Six protons in the 0i13/2 shell with a 1/r repulsion: bounds on the ground state

Six protons occupy one j = 13/2 orbit, a finite basis of 14 states. In MeV,
H = 2 n₀ + 1.76 n₂ + 1.59 n₄ + 1.49 n₆ + 1.43 n₈ + 1.41 n₁₀ + 1.47 n₁₂,
where n_J counts the pairs of angular momentum J = 0, 2, …, 12. The pair energies are the matrix elements of 1/r between oscillator orbitals, scaled and rounded. Bound E, the lowest of the 151 levels with any total spin I.

Bounds are rounded outwards (lower ones down, upper ones up), and the certificate's collected terms down. Gaps and percentages come from the printed numbers.

⟨H⟩ depends only on the mean n_J ≥ 0, so minimizing it under any conditions that every state obeys bounds E from below. There are 6·5/2 = 15 pairs, so E ≥ 15·1.41 = 21.15. That minimum has n₁₀ = 15.

The square of the rank-k multipole operator (k = 1, …, 13) can't be negative. Recoupled into pairs, it is G_k = 6 + 2 Σ R_k(J) n_J ≥ 0, with R_k(J) = −14{13/2 13/2 J; 13/2 13/2 k} (a 6j symbol). With v particles unpaired (the seniority), the quasi-spin Casimir gives n₀ = (6 − v)(10 − v)/28. The levels divide into 1 with v = 0, 6 with v = 2, 48 with v = 4 and 96 with v = 6, so n₀ ≤ 15/7.

Of these 14 inequalities the minimum violates four. Each step imposes the violated one that raises the bound most. Bounds come from the unrounded minima.
1. G₂ = 6 + (260 n₀ + 213 n₂ + 115 n₄ − 6 n₆ − 106 n₈ − 125 n₁₀ + 13 n₁₂)/130 is −8.42 there. Imposing G₂ ≥ 0 gives E ≥ 21.626, at n₁₀ = 325/46 and n₁₂ = 365/46. In its place, G₈ (which was −4.5) would give 21.248, G₇ (which was −4.6) would give 21.216 and G₃ (which was −0.62) would give 21.160.
2. G₃ = 6 − (48620 n₀ + 31603 n₂ + 2105 n₄ − 19994 n₆ − 16654 n₈ + 10725 n₁₀ + 17303 n₁₂)/24310 is −47/17 there. Imposing G₃ ≥ 0 gives E ≥ 21.653, at n₈ ≈ 2.38, n₁₀ ≈ 5.02 and n₁₂ ≈ 7.61. In its place, G₇ (which was −0.77) would give 21.632.
Now all 14 hold. For a certificate, subtract the conditions with rounded multipliers, collect terms, and give all 15 pairs the lowest coefficient:
H ≥ H − 0.059 G₂ − 0.01 G₃
≥ −0.41400 + 1.90200 n₀ + 1.67633 n₂ + 1.53867 n₄ + 1.48449 n₆ + 1.47125 n₈ + 1.47114 n₁₀ + 1.47121 n₁₂
≥ −0.41400 + 15·1.47114 ≥ 21.653.
Leaving out one group at a time, the linear program falls to 21.261 without the even-rank G_k and to 21.626 without the odd-rank G_k, and can spare seniority.

Trial states in this sector bound E from above. The one of seniority 0, with n_J ≈ 2.14, 0.71, 1.29, 1.86, 2.43, 3.00, 3.57, gives E ≤ 23.308. The best vector in 151 determinants (10 ms), with n_J ≈ 0, 0, 0.36, 1.13, 2.37, 4.20, 6.94, gives E ≤ 21.770. The best vector's excess of 0.117 MeV over 21.653 comes from the certificate's terms (multiplier times value in the unrounded state), led by 0.059·1.00 for G₂ (50%), 0.06753·0.363 for n₄ (21%), 0.01·1.73 for G₃ (15%) and 0.01335·1.13 for n₆ (13%).

For O of the form a†a†a† (T1) or a†a†a (T2), the three-body terms of O†O + OO† ≥ 0 cancel, which leaves 34 matrix conditions on the n_J, of size ≤ 7. Step 2 violates twelve, above all T1 at rank 3/2. That one implies −19 n₀ − 19 n₂ − 19 n₄ + 151 n₆ + 29 n₈ − 19 n₁₀ − 19 n₁₂ ≥ 0, where step 2 has −171, and this cut alone gives 21.676. With all 34, a minimum (uncertified) has n_J ≈ 0, 0.00, 0.28, 1.13, 2.53, 4.28, 6.78.
conditions | E ≥ | gap | time
sum rules | 21.150 | 122% | <1 ms
linear program | 21.653 | 23% | 1 ms
+ T1 | 21.708 | 12% | 20 ms
+ T2 | 21.748 | 4.3% | 60 ms
Gaps to the upper bound are shares of the 0.507 MeV of binding below 22.277, the mean energy of all states. So 21.748 ≤ E ≤ 21.770 MeV, with the lower bound from the T2 row, whose own certificate isn't printed.

For neighbouring particle numbers, the two lower bounds and the upper one are:
protons | levels | linear program | + T1, T2 | E ≤
4 | 55 | 8.56 | 8.60 | 8.64
5 | 102 | 14.36 | 14.42 | 14.49
6 | 151 | 21.65 | 21.74 | 21.77
7 | 169 | 30.43 | 30.61 | 30.62
8 | 151 | 40.96 | 41.05 | 41.08
The second difference E(5) + E(7) − 2E(6) is therefore between 1.49 and 1.63 MeV. So E(6) lies below the mean of its neighbours.